A donor in a parabolic dot

The confinement has ω_x = 4, ω_y = 4 and ω_z = 2. In effective atomic units and without spin, H = ½p² + 8x² + 8y² + 2z² − 1/r. Enclose E, the lowest level with L_z = m = 0 and even parity under z → −z, in the 3D continuum.

Bounds, including intermediate ones, are rounded outwards (lower ones down, upper ones up). Gaps and percentages come from the printed numbers.

Expanded, H = H₀ − 1/r with H₀ = ½p² + 8ρ² + 2z², where ρ² = x² + y². Its transverse frequency is 4. Its spectrum in the sector starts at E₀ = 4 + 0.5·2 = 5.

Dropping the harmonic terms leaves the Coulomb level n = 1, so E ≥ −1/2. Giving 0.195p² to the attraction puts its level n = 1 at −0.5/0.39. Then H₀ − 0.195p² starts at 5·√0.61 ≥ 3.905. Together, E ≥ 2.622. From above, the trial function e^(−λr) with nℓ = 1s has ⟨H⟩ = 0.5λ² − λ + 18/λ², and λ = 2.7 gives E ≤ 3.415.

To prove E ≥ ε, show that H − ε has no negative eigenvalue. For a share t of the kinetic energy, write H − ε = [t(p² + λ²)/2 − 1/r] + W. The bracket is diagonal in the Sturmians, which are Coulomb functions with the common exponent λ and ⟨1/r⟩ = 1. Its entries are tλn − 1, with n = radial nodes + ℓ + 1, so only the first few are negative. If W ≥ 0, then W ≥ WP(PWP)⁻¹PW for any projector P (Aronszajn), and with P on a few Sturmians that leaves a finite matrix. For one function φ, with w = ⟨s, Wφ⟩ on each Sturmian s, the determinant changes sign, so that one negative eigenvalue is lifted, if ⟨φ, Wφ⟩ + Σw²/(tλn − 1) < 0. Sturmians left out of a table have w = 0.

Take t = 0.251, λ = 3.5 and ε = 2.788. Then H₀ − 0.1255p² starts at 5·√0.749 ≥ 4.3272. That is at least ε + tλ²/2 = 4.325375, so W ≥ 0. For the single Sturmian φ with nℓ = 1s,
  Wφ = [2.6215/r − 8.913 + 8ρ² + 2z²]φ.
The table has each operator's element between s and φ at λ = 1. By scaling, w is their sum with the weights −8.913/3.5 ≈ −2.54657, 8/3.5³ ≈ 0.186589 and 2/3.5³ ≈ 0.0466472, plus 2.6215 for s = φ.
s (nℓ) | overlap | ρ² | z² | w | tλn − 1 | w²/(tλn − 1)
1s | 1 | 2 | 1 | 0.49476 | −0.1215 | −2.0147
2s | −√2/2 | −3√2 | −3√2/2 | 0.91011 | 0.757 | 1.0942
3s | 0 | 2√3 | √3 | 0.72716 | 1.6355 | 0.32330
3d | 0 | −√6 | √6 | −0.34279 | 1.6355 | 0.071847
4s | 0 | −1 | −1/2 | −0.20991 | 2.514 | 0.017527
4d | 0 | 1 | −1 | 0.13994 | 2.514 | 0.0077897
The last column and ⟨φ, Wφ⟩ = 0.49476 add up to −0.0053 < 0. That lifts the bracket's only negative entry, so E ≥ 2.788.

Now P takes all Sturmians with n ≤ N. The upper bound is Rayleigh–Ritz's in the same shells, with its own λ, and both are checked in interval arithmetic.
N | functions | λ | t | lower | upper | gap/binding | seconds, given λ
1 | 1 | 3.5 | 0.251 | 2.789 | 3.42 | 0.29 | 0.009
2 | 2 | 5 | 0.1457 | 2.799 | 3.02 | 0.10 | 0.01
3 | 4 | 4 | 0.2056 | 2.8116 | 2.870 | 0.027 | 0.01
5 | 9 | 4 | 0.2053 | 2.81489 | 2.8197 | 0.0022 | 0.01
7 | 16 | 6 | 0.1062 | 2.81544 | 2.81588 | 2.0e-4 | 0.02
10 | 30 | 6 | 0.1061 | 2.815667 | 2.8157004 | 1.5e-5 | 0.02
14 | 56 | 8 | 0.063 | 2.815697636 | 2.815697706 | 3.2e-8 | 0.01
The binding energy obeys 2.184302294 ≤ E₀ − E ≤ 2.184302364, and relative gaps use its lower end. The earlier lower bounds fall short of the best upper one by 152% (free atom), 8.9% (shared kinetic energy) and 1.3% (one-function projection).

Keeping only the lowest angular momenta, at N = 10 and the same λ, with t searched afresh:
max ℓ | its weight in ψ at N = 14 (uncertified) | lower | upper
0 | 0.98316 | 2.811 | 2.93
2 | 0.01651 | 2.81544 | 2.8197
4 | 3.2e-4 | 2.81544 | 2.81583
6 | 7.0e-6 | 2.815646 | 2.8157042

The best Ritz function's moments (uncertified), with the first trial's in brackets, are ⟨1/r⟩ ≈ 2.40 (2.70), ⟨ρ²⟩ ≈ 0.209 (0.274) and ⟨z²⟩ ≈ 0.168 (0.137).

Other levels, bounded the same way:
sector | level | lower | upper | level − E ≥ | ≤
m = 0, odd in z | 1 | 5.7539 | 5.7541 | 2.9382 | 2.9385
m = 1, even in z | 1 | 7.5691 | 7.5692 | 4.7534 | 4.7536
m = 1, odd in z | 1 | 9.9635 | 9.9636 | 7.1478 | 7.1480

The sector's lowest level of H + gρ² is concave in g, and its slope is the mean ⟨ρ²⟩. So the chords between lower bounds at ±g and E ≤ 2.815697706 enclose that mean.
g | lower at g | lower at −g | mean ≥ | ≤
2 | 3.213391622 | 2.372103835 | 0.198 | 0.222
0.2 | 2.857274542 | 2.773669416 | 0.2078 | 0.2102
0.02 | 2.819875381 | 2.811515379 | 0.20888 | 0.20912